19 free fermions in a polyomino of 13 squares

A · · · B
C D E F G
H I J · ·
K L M · ·

A to M are unit squares. Spinless fermions fill the lowest 19 levels λₙ of the continuum −∇² in their union, which has hard walls. Bound each level and the total energy. Which level is sin πx sin πy?

Bounds are rounded outwards (lower ones down, upper ones up). Gaps and percentages come from the printed bounds.

With area 13, the Li–Yau bound on the sum is 2π×19²/13 ≥ 174.4. Cutting the region into rectangles, and freeing each side that isn't entirely wall, lowers every level. A rectangle's levels are π² times the sum of (half-waves/length)² along x and y:

piece | size | hard on | levels/π²
AC | 1×2 | left, top | (1/2)² + (1/4)² = 5/16; (1/2)² + (3/4)² = 13/16; (1/2)² + (5/4)² = 29/16; too high: (3/2)² + (1/4)² = 37/16
BG | 1×2 | right, bottom, top | (1/2)² + (1/2)² = 1/2; (1/2)² + 1 = 5/4; too high: (1/2)² + (3/2)² = 5/2
DE | 2×1 | top | 0 + (1/2)² = 1/4; (1/2)² + (1/2)² = 1/2; 1 + (1/2)² = 5/4; too high: 0 + (3/2)² = 9/4
F | 1×1 | bottom, top | 0 + 1 = 1; 1 + 1 = 2; too high: 0 + 2² = 4
HIJKLM | 3×2 | left, right, bottom | (1/3)² + (1/4)² = 25/144; (2/3)² + (1/4)² = 73/144; (1/3)² + (3/4)² = 97/144; (2/3)² + (3/4)² = 145/144; 1 + (1/4)² = 17/16; 1 + (3/4)² = 25/16; (1/3)² + (5/4)² = 241/144; (4/3)² + (1/4)² = 265/144; (2/3)² + (5/4)² = 289/144; too high: (4/3)² + (3/4)² = 337/144

Hard partitions raise every level:

piece | size | levels/π²
A, F | 1×1 | 1 + 1 = 2; too high: 1 + 2² = 5
BG | 1×2 | 1 + (1/2)² = 5/4; 1 + 1 = 2; too high: 1 + (3/2)² = 13/4
CDEHIJKLM | 3×3 | (1/3)² + (1/3)² = 2/9; (1/3)² + (2/3)² = 5/9; (2/3)² + (1/3)² = 5/9; (2/3)² + (2/3)² = 8/9; (1/3)² + 1 = 10/9; 1 + (1/3)² = 10/9; (2/3)² + 1 = 13/9; 1 + (2/3)² = 13/9; (1/3)² + (4/3)² = 17/9; (4/3)² + (1/3)² = 17/9; 1 + 1 = 2; (2/3)² + (4/3)² = 20/9; (4/3)² + (2/3)² = 20/9; 1 + (4/3)² = 25/9; (4/3)² + 1 = 25/9; too high: (1/3)² + (5/3)² = 26/9

Crouzeix–Raviart levels μₙ on triangles of diameter at most h give 1/λₙ ≤ 1/μₙ + (0.1893h)² (Liu). This proves λ₂₆ ≥ 32.4, which lets the Lehmann–Goerisch method turn 25 piecewise polynomial Ritz functions into lower bounds. Level by level, there are four lower bounds and two upper ones:

n | ≥ cut | ≥ enclosing 5×4 box | ≥ Liu | ≥ Lehmann | ≤ Ritz | ≤ partitioned
1 | 1.71 | 1.01 | 2.14 | 2.1496 | 2.1497 | 2.20
2 | 2.46 | 2.19 | 5.26 | 5.2966 | 5.2967 | 5.49
3 | 3.08 | 2.86 | 5.27 | 5.3109 | 5.3110 | 5.49
4 | 4.93 | 4.04 | 8.01 | 8.1060 | 8.1061 | 8.78
5 | 4.93 | 4.16 | 9.21 | 9.3624 | 9.3625 | 10.97
6 | 5.00 | 5.94 | 9.95 | 10.0857 | 10.0858 | 10.97
7 | 6.64 | 6.02 | 10.75 | 10.8597 | 10.8598 | 12.34
8 | 8.01 | 6.93 | 12.23 | 12.3927 | 12.3929 | 14.26
9 | 9.86 | 7.13 | 12.47 | 12.6292 | 12.6294 | 14.26
10 | 9.93 | 8.78 | 14.50 | 14.6949 | 14.6950 | 18.65
11 | 10.48 | 9.10 | 15.30 | 15.5345 | 15.5347 | 18.65
12 | 12.33 | 10.26 | 16.84 | 17.1243 | 17.1246 | 19.74
13 | 12.33 | 10.48 | 18.39 | 18.6658 | 18.6665 | 19.74
14 | 15.42 | 11.44 | 18.51 | 18.7998 | 18.8004 | 19.74
15 | 16.51 | 11.86 | 19.35 | 19.7391 | 19.7393 | 19.74
16 | 17.88 | 12.33 | 20.73 | 21.1402 | 21.1409 | 21.94
17 | 18.16 | 13.42 | 21.16 | 21.6014 | 21.6026 | 21.94
18 | 19.73 | 14.82 | 23.89 | 24.4412 | 24.4430 | 27.42
19 | 19.80 | 15.42 | 25.36 | 25.9914 | 25.9949 | 27.42

Below, bracketing sums the cut and partitioned columns, and the finer Liu row and the last row sum theirs. The other rows are separate runs. Rows with a polynomial degree use Lehmann–Goerisch and Ritz, on meshes that are plain or graded towards the re-entrant corners. Liu's totals are compared with the last upper bound.

method | size | total ≥ | total ≤ | gap/upper | time
bracketing | 5 and 4 pieces | 199 | 300 | 34% | –
Liu, h = 0.50 | 292 edges | 216.9 | – | 21% | 40 ms
Liu, h = 0.13 | 4912 edges | 269.3 | – | 1.7% | 0.5 s
degree 2 | 85 functions | no bound, as Ritz value 25 is 39.74 | 300.8 | – | 7 ms
degree 3 | 205 functions | no bound, as Ritz value 25 is 32.48 | 276.0 | – | 10 ms
degree 3, graded | 511 functions | 251 | 276 | 9.1% | 50 ms
degree 5, graded | 2341 functions | 273.925 | 273.936 | 0.0040% | 0.3 s

The function sin πx sin πy vanishes on every grid line, so 2π² = 19.739… is an exact level. Only the enclosure of λ₁₅ contains it, so it is that level, and simple. It has 13 nodal domains, where Courant's theorem allows 15.